Bose–Hubbard model on the chain at fixed chemical potential: moment bootstrap

Each site of the infinite chain holds any number of bosons, n = b†b. A site has 2 neighbours.
H = −Σ_⟨ij⟩ (b_i†b_j + h.c.) + 6 Σ n_i(n_i − 1).
Bound e, the lowest energy per site over all particle numbers.

Bounds and proved ranges are rounded outwards (lower ends down, upper ends up). Gaps come from the rounded bounds.

For a first lower bound, dropping (b_i − b_j)†(b_i − b_j) ≥ 0 from every bond leaves 6n(n − 1) − 2n on each site. For n = 0, 1, 2, … this convex function starts 0, −2, 8, 30, so e ≥ −2.

Trial states give the upper bounds −0.5941 from a mean-field product with ⟨n⟩ = 0.56 and |⟨b⟩| = 0.59; −0.6820 from a product of clusters of 4 sites; −0.7131, −0.7279, −0.7302 and −0.7303 from matrix-product states of bond dimension 2, 4, 8 and 12.

The bootstrap works with the moments of a large periodic lattice's ground state, which stays a ground state when averaged over the space group, complex conjugation and the global phase. Let 1 be a neighbour of site 0, and average over the choices. Then
e = 6⟨b†²b²⟩ − 2⟨b₀†b₁⟩.
Minimizing this under constraints that the ground state obeys gives a lower bound. For any operators O, the matrix ⟨O†O′⟩ is positive (positivity), and ⟨[H, O]⟩ = 0 (stationarity). As no O can lower the energy, the matrix G(O, O′) = ½⟨O†[H, O′] + O′†[H, O]⟩ is positive too (stability). For example,
G(b, b) = −12⟨b†²b²⟩ + 2⟨b₀†b₁⟩
G(b†, b†) = 24⟨n⟩ + 12⟨b†²b²⟩ − 2⟨b₀†b₁⟩
G(n, n) = 2⟨b₀†b₁⟩
G(b², b²) = −12⟨b†²b²⟩ − 24⟨b†³b³⟩ + 4⟨b₀†²b₀b₁⟩
G(b†b², b†b²) = −12⟨b†²b²⟩ − 36⟨b†³b³⟩ − 12⟨b†⁴b⁴⟩ + 4⟨b₀†²b₀b₁⟩ + 2⟨b₀†³b₀²b₁⟩
G(b†², b†²) = 24 + 192⟨n⟩ + 156⟨b†²b²⟩ + 24⟨b†³b³⟩ − 8⟨b₀†b₁⟩ − 4⟨b₀†²b₀b₁⟩
G(b, b†b²) = −12⟨b†²b²⟩ − 12⟨b†³b³⟩ + 2⟨b₀†²b₀b₁⟩

The first rung is positivity for the operators 1, b₀², b₀³, and b, b† and n on site 0 and its 2 neighbours. Later rungs add stationarity and stability, which grow with the moments in use, and these groups of operators with their adjoints (not counting any that the first rung has):
hops (16 operators): b_i†b_j, n_j on bonds with an end within two steps
far (24 operators): b within seven steps
two-step (6 operators): b_i†b_k for two-step paths that contain site 0
cubics (70 operators): b_i, n_i b_i, n_i b_j, b_i†b_j² on the hops' bonds
pairs (25 operators): b_i², b_i b_j there
quartics (37 operators): b_i†²b_i², b_i†²b_i b_j, n_i n_j there
integers: ⟨O†(n₀ − m)(n₀ − m − 1)O′⟩ is positive, for m = 0…3 and O of degree 2 or less
Each dual certificate is checked in interval arithmetic. Its residual is controlled by a priori bounds ⟨b†ᵏbᵏ⟩ ≤ 1.2, 0.20, 0.086, 0.034, … for k = 1, 2, …, which follow from G(bᵏ, bᵏ) ≥ 0.

Each row keeps the earlier constraints. Where there was a choice, the first column shows the gap that each candidate would leave, and the best was taken. Gaps to −0.7303 are relative to the size of the best trial state's hopping energy, which is 0.834.
gap if added | added | moments | largest matrix | e ≥ | gap | seconds (other candidates excluded)
– | first rung | 7 | 4 | −2.0001 | 152% | 0.01
– | stationarity and stability | 10 | 4 | −2.0001 | 152% | 0.03
hops 58%, far 152%, two-step 115%, cubics 11%, pairs 152%, quartics 152%, integers 151%* | cubics | 118 | 38 | −0.8204 | 11% | 0.09
hops 10%, far 10%, two-step 11%, pairs 10%, quartics 11%, integers 9.3% | integers | 533 | 38 | −0.8082 | 9.3% | 1
hops 8.4%, far 9.0%, two-step 9.3%, pairs 9.1%, quartics 9.1% | hops | 626 | 38 | −0.8007 | 8.4% | 2
far 8.4%, two-step 8.1%, pairs 8.3%, quartics 4.3% | quartics | 707 | 57 | −0.7658 | 4.3% | 2
far 4.3%, two-step 3.8%, pairs 3.7% | pairs | 783 | 57 | −0.7613 | 3.7% | 2
far 3.7%, two-step 3.4% | two-step | 851 | 63 | −0.7585 | 3.4% | 3
– | far | 956 | 63 | −0.7585 | 3.4% | 3
The last rung has 93 stationarity equations. Its gap is 24% without stability, 8.2% without hops, 7.9% without quartics, 3.8% without pairs, 3.7% without two-step, 3.7% without integers, 3.6% without stationarity, 3.6% without cubics and still 3.4% without far. An asterisk means that the solver stalled short of the optimum, and the entry is the best that was certified with those constraints or some of them.

Some optimal moments of the first and last rungs follow. They are uncertified, and quantities at an optimum use their unrounded values. Extremizing a moment on the last rung, with the energy held below the best trial state's, proves a range for it. A dash marks a first-rung moment that isn't in e.
moment | first rung | last rung | proved range
⟨n⟩ | 1.00 | 0.60 | 0.49 to 0.71
⟨b†²b²⟩ | 0.000 | 0.017 | 0.009 to 0.028
⟨b₀†b₁⟩ | 1.000 | 0.431 | 0.393 to 0.449
⟨n₀n₁⟩ | – | 0.26 | 0.14 to 0.41
⟨b†³b³⟩ | – | 0.00006 | 0.00000 to 0.00016
At the last optimum, G(b, b†b²)² ≤ G(b, b) G(b†b², b†b²) reads 0.0859² ≤ 0.654 × 0.0373. The density is strictly between 0 and 1, which excludes a Mott insulator of integer filling. In all, −0.7585 ≤ e ≤ −0.7303. Fitted to the last rung's moments, the operator A ≈ b₀ + 4.82n₀b₀ − 0.64 Σ_j b_j − 0.15n₀ Σ_j b_j − 0.81 Σ_j n_j b_j has ⟨A†A⟩ = 0.0077 before rounding, against 0.60 for its first term alone, so its square is a nearly tight constraint.

With stationarity, stability, cubics, integers and hops added, at other chemical potentials:
coefficient of Σ n | e ≥ | trial state's e | ⟨n⟩
−3 | −3.349 | −3.330 | 0.978 to 1.006
−6 | −6.352 | −6.330 | 0.994 to 1.018